Barta's bound for the XXZ model on a 17-site fragment of the kagome lattice

For 17 spins 1/2, H = Σ (−SᵢˣSⱼˣ − SᵢʸSⱼʸ + 2 SᵢᶻSⱼᶻ) over 23 bonds: the path 8–9–…–13, 1–3, 1–4, 2–5, 2–6, 3–4, 4–5, 4–7, 5–6, 5–7, 7–10, 7–11, 9–14, 10–14, 11–15, 12–15, 14–16, 15–17, 16–17. Bound the lowest energy E with total Sᶻ = 1/2, and the step from E to the lowest energy with Sᶻ = 3/2.

Bounds are rounded outwards (lower ones down, upper ones up) unless marked “about”, and the stars' minima are rounded down. Errors and the step's range come from the printed bounds.

Every exchange element is −1/2, though the graph has odd loops, so E ≥ min Hψ/ψ for any ψ > 0 on the 24,310 configurations with 8 spins down. If a counts antiparallel bonds, ψ = 1 has Hψ/ψ = 11.5 − 1.5a. As a is at most 17 and averages 23×2×8×9/(17×16) = 207/17, −14 ≤ E ≤ −6.764.

Take ψ = tᵃ with t = 1.41. Exchanging an antiparallel bond's spins adds −½t^(the change in a) to the diagonal energy. The worst configuration at each a:
a | configurations | down spins of the worst | Hψ/ψ
17 | 296 | {1,2,4,9,10,12,15,16} | −5.5 − ½(8 + 3t⁻¹ + 4t⁻² + 2t⁻³) ≥ −11.927
16 | 1085 | {1,2,4,8,10,11,12,16} | −4.5 − ½(t + 9 + 3t⁻¹ + 3t⁻²) ≥ −11.524
15 | 2432 | {1,4,5,7,9,13,15,16} | −3.5 − ½(5t² + 2 + 3t⁻¹ + 4t⁻² + t⁻³) ≥ −11.719
14 | 3436 | {4,5,7,8,13,14,15,16} | −2.5 − ½(6t² + t + 4 + t⁻¹ + t⁻² + t⁻³) ≥ −11.954
13 | 4112 | {4,5,7,8,11,13,15,16} | −1.5 − ½(t⁴ + 6t² + t + 2t⁻¹ + 3t⁻²) ≥ −11.610
12 | 4082 | {4,5,7,8,11,12,16,17} | −0.5 − ½(t⁴ + t³ + 6t² + 1 + 2t⁻¹ + t⁻²) ≥ −11.303
11 | 3382 | {4,5,7,8,11,12,15,16} | 0.5 − ½(2t⁴ + 6t² + 2t + t⁻²) ≥ −11.079
10 | 2442 | {1,4,5,7,8,13,16,17} | 1.5 − ½(2t⁴ + 2t³ + 5t² + 1) ≥ −10.727
9 | 1502 | {1,2,3,6,9,10,13,14} | 2.5 − ½(2t⁴ + t³ + 6t²) ≥ −8.819
8 | 926 | {1,3,9,10,11,12,14,15} | 3.5 − ½(2t⁴ + 2t³ + 4t²) ≥ −7.232
7 | 436 | {1,3,4,7,10,11,14,16} | 4.5 − ½(2t⁴ + 3t³ + 2t²) ≥ −5.646
6 | 116 | {1,3,4,7…11} | 5.5 − ½(2t⁴ + 3t³ + t²) ≥ −3.652
5 | 48 | {1,3,4,8,9,14,16,17} | 6.5 − ½(2t⁴ + 3t³) ≥ −1.658
4 | 13 | {8…15} | 7.5 − ½(2t⁴ + 2t³) ≥ 0.744
3 | 2 | {1…8} | 8.5 − ½(2t⁴ + t²) ≥ 3.553
So E ≥ −11.954. Raising t worsens the row a = 14, and lowering it a = 17. Numerically, those values of a hold 8.7% and 46% of the true state's weight.

For comparison, a star of d bonds with Sᶻ = m has its lowest level at −Δ/4 − ½√((d+1)²/4 + (Δ² − 1)m²) if |m| ≤ (d − 1)/2, where Δ = 2 is the zz coupling. Its polarized states, at Δd/4, lie higher. H is half the sum of the stars of 1, 2, 3 and 4 bonds around every site, with the minima −0.5 − 2/4, −0.5 − ½√(1.5² + 3×0.5²), −0.5 − ½√(2² + 3×1²) and −0.5 − ½√(2.5² + 3×1.5²), so E ≥ ½(−2×1 − 6×1.367 − 4×1.823 − 5×2.303) = −14.5045.

The eigenvector certifies −10.71310 ≤ E ≤ −10.71309. Barta's and Rayleigh's bounds, each optimized, with parameters counted after symmetry and errors relative to that upper end:
  tᵃ (1 parameter): −11.934 (11%) and −10.279 (4.1%)
  a factor per bond and site (19 parameters, 0.2 s): −11.336 (5.8%) and −10.557 (1.5%)
  + pairs at distance 2 (31 parameters, 0.5 s): −11.122 (3.8%) and −10.654 (0.55%)
  + all pairs (46 parameters, 1 s): −10.946 (2.2%) and −10.7077 (0.050%)
Rayleigh's best t is about 1.882, and at its unrounded value Barta's bound is about −27.1.

With 7 spins down, such functions give [−10.52, −10.183]. So by them alone the step lies between −10.52 + 10.7077 = 0.1877 and −10.183 + 10.946 = 0.763. That sector's eigenvector certifies [−10.19382, −10.19381], and the two eigenvectors narrow the difference to [0.51927, 0.51929].